Heat-bath dynamics of sequences of 5 letters with forbidden neighbours

Each site of an infinite chain holds one of a, b, c, d, e. There may be no string be, ce, dd, eb, ec or ee. All allowed configurations have equal weight. At rate 1 each site is redrawn given all the others. Bound the generator's gap Δ in equilibrium.

All bounds are rounded outwards (lower ones down, upper ones up). The percentage width comes from the printed bounds, as does the percentage after “at least”, which is rounded down.

Minus the generator is H = Σhᵢ, with projectors hᵢ = 1 − (conditional average over site i). In each context, with a dot for that site, the odds of a:b:c:d:e are
1:1:1:1:1 in a·a
1:1:1:1:0 in a·b a·c b·a b·b b·c c·a c·b c·c
1:1:1:0:1 in a·d d·a d·d
1:0:0:1:0 in a·e b·e c·e e·a e·b e·c e·e
1:1:1:0:0 in b·d c·d d·b d·c
Elsewhere its value is forced.
The moves connect all fillings of 2 or more sites, so only constants are invariant.

Path coupling gives Δ ≥ κ if a one-site difference between two copies always heals faster, by κ, than it spreads. The same update rule extends to forbidden configurations, so the copies may pass through those. The difference heals at rate 1, and spreads at the total variation by which it shifts a neighbour's law. When the site beyond is a, b, c, d, e, that is:
difference | either side | worst total
a/b | 1/5, 0, 0, 1/4, 0 | 1/2
a/c | 1/5, 0, 0, 1/4, 0 | 1/2
a/d | 1/5, 1/4, 1/4, 0, 1/2 | 1
a/e | 3/5, 1/2, 1/2, 3/4, 0 | 3/2
b/c | 0, 0, 0, 0, 0 | 0
b/d | 1/4, 1/4, 1/4, 1/4, 1/2 | 1
b/e | 1/2, 1/2, 1/2, 2/3, 0 | 4/3
c/d | 1/4, 1/4, 1/4, 1/4, 1/2 | 1
c/e | 1/2, 1/2, 1/2, 2/3, 0 | 4/3
d/e | 3/4, 2/3, 2/3, 3/4, 1/2 | 3/2
So κ = 1 − 3/2 = −1/2, which fails.

On 2 free sites (in parentheses) between fixed ones, the slowest blocks of H are
a(19 fillings, from aa)a: eigenvalues 0, 0.541, 0.738, 0.896, 1 (×2), …
a(17 fillings, from aa)b (and 3 more with this spectrum): eigenvalues 0, (10 − √15)/10, (12 − √3)/12, 1 (×3), (12 + √3)/12, …
a(15 fillings, from aa)d (and 1 more with this spectrum): eigenvalues 0, (6 − √6)/6, (10 − √10)/10, 1 (×3), (10 + √10)/10, …
b(14 fillings, from aa)d (and 3 more with this spectrum): eigenvalues 0, (4 − √2)/4, 1 (×4), (4 + √2)/4, 2 (×7)
d(11 fillings, from aa)d: characteristic polynomial x(x − 1)²(x − 2)⁴(12x² − 23x + 9)(12x² − 25x + 11), eigenvalues 0, (23 − √97)/24, (25 − √97)/24, 1 (×2), (23 + √97)/24, …
e(aa,ad,da)e: [[2,−1,−1], [−1,1,0], [−1,0,1]]/2, eigenvalues 0, 1/2, 3/2

A short certificate, checked exactly, is M = {h₁,h₂} + ΣᵢΣ_P aᵢ(P) Pᵢ ≥ 0, where h = ΣP, with one projector P for each context:
context | a₁, a₂ | 1 − Σa
a·a, b·b, b·c, b·e, c·b, c·c, c·e, d·a, d·d, e·b, e·c, e·e | 0.4, 0.44 | 0.16
a·b, a·c | 0.55, 0.29 | 0.16
a·d | 0.45, 0.39 | 0.16
a·e, b·a, c·a | 0.3, 0.54 | 0.16
b·d, c·d | 0.2, 0.64 | 0.16
d·b, d·c | 0.7, 0.14 | 0.16
e·a | 0.5, 0.34 | 0.16
The anticommutators have total weight 1 at distance 1, as in H², and farther terms commute and have products ≥ 0. So the translates of M add up to at most H² − 0.16H, and Δ ≥ 0.16.

The transfer matrix on a, b, c, d, e is [[1,1,1,1,1], [1,1,1,1,0], [1,1,1,1,0], [1,1,1,0,1], [1,0,0,1,0]]. From x(x⁴ − 3x³ − 5x² + 3x + 2) = 0 its top eigenvalue is 4.026, with eigenvector (1, 0.8889, 0.8889, 0.8010, 0.4473). Unrounded, these give P(a) = 0.292, P(b) = 0.231, P(c) = 0.231, P(d) = 0.188, P(e) = 0.058.

Upper bounds. A test function Σₓe^(ikx)uₓ gives Δ ≤ f/S, its Dirichlet form over its variance, per site. Below, [w] is 1 where the string w occurs and 0 elsewhere. For u = [e] at k = π, f sums probability × rate × |change|² over one direction of each move that contributes: a(e→a)a 0.01803 × 1/5 × 1; a(e→a)d 0.01444 × 1/4 × 1; a(e→b)a 0.01803 × 1/5 × 1; a(e→b)d 0.01444 × 1/4 × 1; a(e→c)a 0.01803 × 1/5 × 1; a(e→c)d 0.01444 × 1/4 × 1; a(e→d)a 0.01803 × 1/5 × 1; d(e→a) 0.02601 × 1/4 × 1; d(e→b) 0.02601 × 1/4 × 1; d(e→c) 0.02601 × 1/4 × 1. S is the Fourier sum of the covariances at all distances, and both come from unrounded values. The best few distinct bounds from each length of string, with k the best multiple of π/2 or π/3 for each u:
u | mean | covariance at distance 0, 1, … | k | S | f | Δ ≤
[d] | 0.188 | 0.152, −0.0352, 0.0111 | π | 0.25576 | 0.12943 | 0.507
[e] | 0.0585 | 0.0551, −0.00342, 0.00380 | π | 0.07200 | 0.04476 | 0.622
[b] − [d] | 0.0434 | 0.417, −0.0479, 0.0243 | π | 0.582 | 0.367 | 0.631
[d] − [e] | 0.129 | 0.229, −0.0687, 0.0239 | π | 0.4391 | 0.1814 | 0.414
[ae] | 0.0325 | 0.0314, −0.00105, 0.000949 | π | 0.0357 | 0.0383 | 1.08
[de] | 0.0260 | 0.0253, −0.000676, 0.000928 | π | 0.0294 | 0.0325 | 1.11
Optimizing u on 2, 3, 4 sites (14, 58, 232 parameters, 0.2 s) gives Δ ≤ 0.370, 0.3616, 0.3615 at k = π.

Lower bounds. Let εₘ be the least nonzero level of m consecutive terms with the worst fixed boundary. Terms more than 1 apart commute, so their products are ≥ 0, and ‖h‖ ≤ 1. Squaring the block and adding its translates, as Knabe did, then gives Δ ≥ (mεₘ − 1)/(m − 1). Gosset and Mozgunov's weights j(m + 1 − j) on the terms give (25/21)(ε₄ − 1/5) at m = 4. More flexibly, a semidefinite program makes Σᵢⱼhᵢhⱼ/(m − |i − j|) − γΣhᵢ/m + Y⊗1 − 1⊗Y ≥ 0 on the block, where Y acts on the excited states of m − 1 terms, within each class of strings that they connect. Over all translates Y cancels and only distant products are missing, so H² ≥ γH and Δ ≥ γ.
m | largest matrix | εₘ ≥ | that boundary | Knabe | Gosset–Mozgunov | unknowns in Y | γ | seconds
2 | 19 | 1/2 | e…e | none | none | 95 | 0.189 | 0.2
3 | 77 | 0.4551 | a…a | 0.182 | 0.215 | 1979 | 0.3517 | 4
4 | 309 | 0.4253 | a…a | 0.233 | 0.268 | – | not run | 0.6

What mattered at m = 3. Each version of that inequality is limited by a worst block state (uncertified), whose products at distance 0, 1, … add up to about the best γ, in units of its energy. With Y = 0 it has 24.4, 51.2, 24.4% of its energy on successive terms, whereas Y forces equal shares.
version | % of its energy in the leading contexts | products by distance | γ
Y = 0 | a·a: 34, a·d: 9, d·a: 9, a·b: 6, the rest: 42 | 1.000, −0.820, 0.018 | 0.197
no products beyond distance 1 | a·a: 25.1, a·d: 10.4, d·a: 10.4, d·d: 10.1, the rest: 44.0 | 1.000, −0.779 | 0.220
full | a·a: 23, a·d: 10, d·a: 10, d·d: 7, the rest: 50 | 1.000, −0.668, 0.020 | 0.3517

So 0.3517 ≤ Δ ≤ 0.3615, a width of 2.7% of the upper bound. The level ε₄ exceeds Δ by at least 17%.